Weighted cluster bounds for the Kondo–Hubbard model on the stacked honeycomb lattice at n = 2/3

Spin-½ electrons move on an infinite three-dimensional lattice with sites A and B in each cell. Each site i also has a localized spin ½, labelled i′. Each cell's bonds, with the far end's cell offset in brackets, are of two types:
  α: A–B, B–A(1,0,0), B–A(0,1,0), with t = 1
  β (between layers): A–A(0,0,1), B–B(0,0,1), with t = 0.25
Each site has five bonds.

  H = −Σ_bonds t T_ij + Σ_sites [U d_i + J_K S_i·S_i′],

with T_ij = Σ_σ (c†_iσ c_jσ + h.c.), n_i = n_i↑ + n_i↓, d_i = n_i↑ n_i↓ and S_i the spin at i. Here U = 4 and J_K = 4. There are n = 2/3 electrons per site, or 4/3 per cell, and e is the ground-state energy per site. How well do clusters of 2 to 6 sites, and stars, bound e from below?

Bounds are rounded outwards (lower ones down, upper ones up), and levels are rounded down unless marked “about”. Unless stated otherwise, gaps and percentages come from the printed numbers.

Single bonds. Sharing each site's terms equally among its bonds writes H − μ Σ n_i, with μ = −2.3, as a sum of two-site operators h.
  α, 3 per cell: h = −T_12 + 0.8(S_1·S_1′ + S_2·S_2′) + 0.8(d_1 + d_2) + 0.46(n_1 + n_2). With N = 0 to 4 electrons the lowest levels are 0, 0.26 − 0.2√39 ≥ −0.9890, −0.9892, 1.98 − 0.2√39 ≥ 0.7310 and 3.44.
  β, 2 per cell: h = −0.25 T_12 + 0.8(S_1·S_1′ + S_2·S_2′) + 0.8(d_1 + d_2) + 0.46(n_1 + n_2). The levels are 0, 0.26 − 0.05√129 ≥ −0.3079, −0.3126, 1.98 − 0.05√129 ≥ 1.4121 and 3.44.
A cell has ⟨Σ n_i⟩ = 4/3, so e ≥ [3 × (−0.9892) + 2 × (−0.3126) − 2.3 × 4/3]/2 ≥ −3.3298.

Stars. Give each site its own terms, with μ = −2.5, and half of each of its bonds. Its neighbours then enter through a single orbital 2, with hopping ½√(Σt²).
  Σt² = 3 × 1² + 2 × 0.25², so h = −√0.78125 T_12 + 4 S_1·S_1′ + 4 d_1 + 2.5 n_1, with lowest levels 0, −0.25 − 0.375√6 ≥ −1.1686, −1.0580, 4.25 − 0.375√166 ≥ −0.5816 and 9 for N = 0 to 4.
So e ≥ [2 × (−1.1686) − 2.5 × 4/3]/2 ≥ −2.8353.

Upper bounds come from trial states. Uncorrelated sites, filled at random so as to minimize just the on-site terms, have energy −2. A Fermi sea among frozen local spins in a doubled cell (a net spin of 0.11 per site, densities that differ by up to 0.18 on equivalent sites) gives e ≤ −1.3765. Separate rods holding 1/2 of the bonds, in matrix-product states of bond dimension 120, give e ≤ −2.4447. A gap is the distance from a lower bound to −2.4447, relative to the energy −2 + 2.4447 = 0.4447 gained over the uncorrelated sites.

Anderson's clusters. Averaging a ground state over the lattice's symmetries keeps its energy and gives equivalent terms equal means. All sites are equivalent. So if a cluster operator h has the same total coefficient, for each type of term, as one cell of H − μ Σ n_i, then 2e − (4/3)μ = ⟨h⟩, which is at least the lowest level λ of h over all sectors of particle number and Sᶻ. Each bound has its own best μ, and a cluster's means refer to a mixture of the lowest states of h with the right density. The table gives the lower bound on e when each total is shared equally, and when the shares are optimized. Sites are named by position, so B100 is site B of cell (1,0,0).
row | sites | shape | bonds | largest sector | equal weights | optimized | gap | seconds
(a) | A000 B000 A001 | path | 1α 1β | 56 | −3.2963 | −3.0776 | 142% | 0.2
(b) | A000 B000 A001 B001 | 4-ring | 2α 2β | 346 | −3.0095 | −3.0095 | 127% | 0.2
(c) | A000 B000 B001 A010 | star | 2α 1β | 346 | −3.0148 | −2.8551 | 92% | 0.3
(d) | A000 B000 A001 B001 A010 | 4-ring, one dangling site | 3α 2β | 2252 | −2.9370 | −2.8462 | 90% | 4
(e) | A000 B000 B001 A010 A100 | star | 3α 1β | 2252 | −2.8657 | −2.7126 | 60% | 2
(f) | A000 B000 A001 B001 A010 A011 | two 4-rings | 4α 3β | 15184 | −2.9040 | −2.8321 | 87% | 53
(g) | B000 A001 B001 B002 A011 A101 | star | 3α 2β | 15184 | −2.9081 | −2.6911 | 55% | 110
With equal weights (f) and (g) each lose to some smaller cluster. Optimized, (c) with 4 sites beats every equal-weight row. At equal size, optimized (c) beats (b), (e) beats (d) and (g) beats (f) despite having fewer bonds.

Number the sites as listed, from 1. Row (a) has bonds α 12, β 13. Its optimized weights, at μ = −2.02, round to
  h = −3 T_12 − 0.5 T_13 + 4.31 S_1·S_1′ + 3.34 S_2·S_2′ + 0.35 S_3·S_3′ + 3.94 d_1 + 4.66 d_2 − 0.6 d_3 + 2.02 n_1 + 1.66 n_2 + 0.36 n_3.
With 0, 1, 2, … electrons the lowest levels are about 0.00, −3.465, −3.462, −3.452, −3.08, 4.66, 16.08. The proved minimum gives e ≥ [−3.4655 − 2.02 × 4/3]/2 ≥ −3.0795. A separate certificate, not shown, has less rounded coefficients, and its own minimum over all particle numbers gives −3.0776.

Row (c) has bonds α 12 24, β 23. Its optimized weights, at μ = −2.46, round to
  h = −3(T_12 + T_24)/2 − 0.5 T_23 + 3.44(S_1·S_1′ + S_4·S_4′)/2 + 4.54 S_2·S_2′ + 0.02 S_3·S_3′ + 4.49(d_1 + d_4)/2 + 3.24 d_2 + 0.27 d_3 + 2.46(n_1 + n_4)/2 + 2.45 n_2 + 0.01 n_3.
The levels are about 0.00, −2.393, −2.429, −2.431, −2.17, −1.52, 3.15, 8.00, 17.84. The proved minimum gives e ≥ [−2.4307 − 2.46 × 4/3]/2 ≥ −2.8554. A separate certificate with less rounded coefficients gives −2.8551.

Row (e) has bonds α 12 24 25, β 23. In its certificate, at μ = −2.6, h is the sum over rows of the coefficient times the average of the operators.
operators | equal share | mean at equal shares (uncertified) | optimized coefficient, rounded
S_i·S_i′, total 8:
  S_1·S_1′, S_4·S_4′, S_5·S_5′ | 3/5 | −0.57 | 4.04
  S_2·S_2′ | 1/5 | −0.18 | 3.86
  S_3·S_3′ | 1/5 | −0.25 | 0.1
d_i, total 8:
  d_1, d_4, d_5 | 3/5 | 0.01 | 5.15
  d_2 | 1/5 | 0.05 | 2
  d_3 | 1/5 | 0.001 | 0.85
n_i, total 5.2:
  n_1, n_4, n_5 | 3/5 | 0.80 | 2.99
  n_2 | 1/5 | 0.59 | 2.16
  n_3 | 1/5 | 0.35 | 0.05
The terms that leave no choice add −3(T_12 + T_24 + T_25)/3 − 0.5 T_23.
The levels are about 0.00, −1.946, −1.959, −1.961, −1.959, −1.49, −0.46, 3.20, 6.89, 10.70, 18.40. The proved minimum gives e ≥ [−1.9607 − 2.6 × 4/3]/2 ≥ −2.7137. A separate certificate with less rounded coefficients gives −2.7126. Equal weights let ⟨n_1⟩ exceed ⟨n_3⟩ by 0.45, and the optimum brings both to about 0.67.

Reweighting (e) gains 0.1531, or 36% of its gap at equal weights. By the unrounded bounds of separate runs, reweighting only S_i·S_i′ gives 67% of that gain, only d_i gives 31% and only n_i gives 10%. Reweighting all but S_i·S_i′ gives 59%, all but d_i gives over 99% and all but n_i gives 87%.

The gap 0.2679 of (e) splits among the terms of H by the difference of their uncertified means:
term | coefficient per site | mean in the bound | in the best trial state | part of the gap
T_ij on α bonds | −1.5 | 0.51358 | 0.37275 | 0.2112
T_ij on β bonds | −0.25 | 0.33765 | 0.00000 | 0.0844
S_i·S_i′ | 4 | −0.47083 | −0.47531 | −0.0179
d_i | 4 | 0.00638 | 0.00391 | −0.0099
These approximate parts add up to 0.2678.

Result: −2.6911 ≤ e ≤ −2.4447, a gap of 55%. The lower bound comes from row (g), by a separate certificate that is not shown.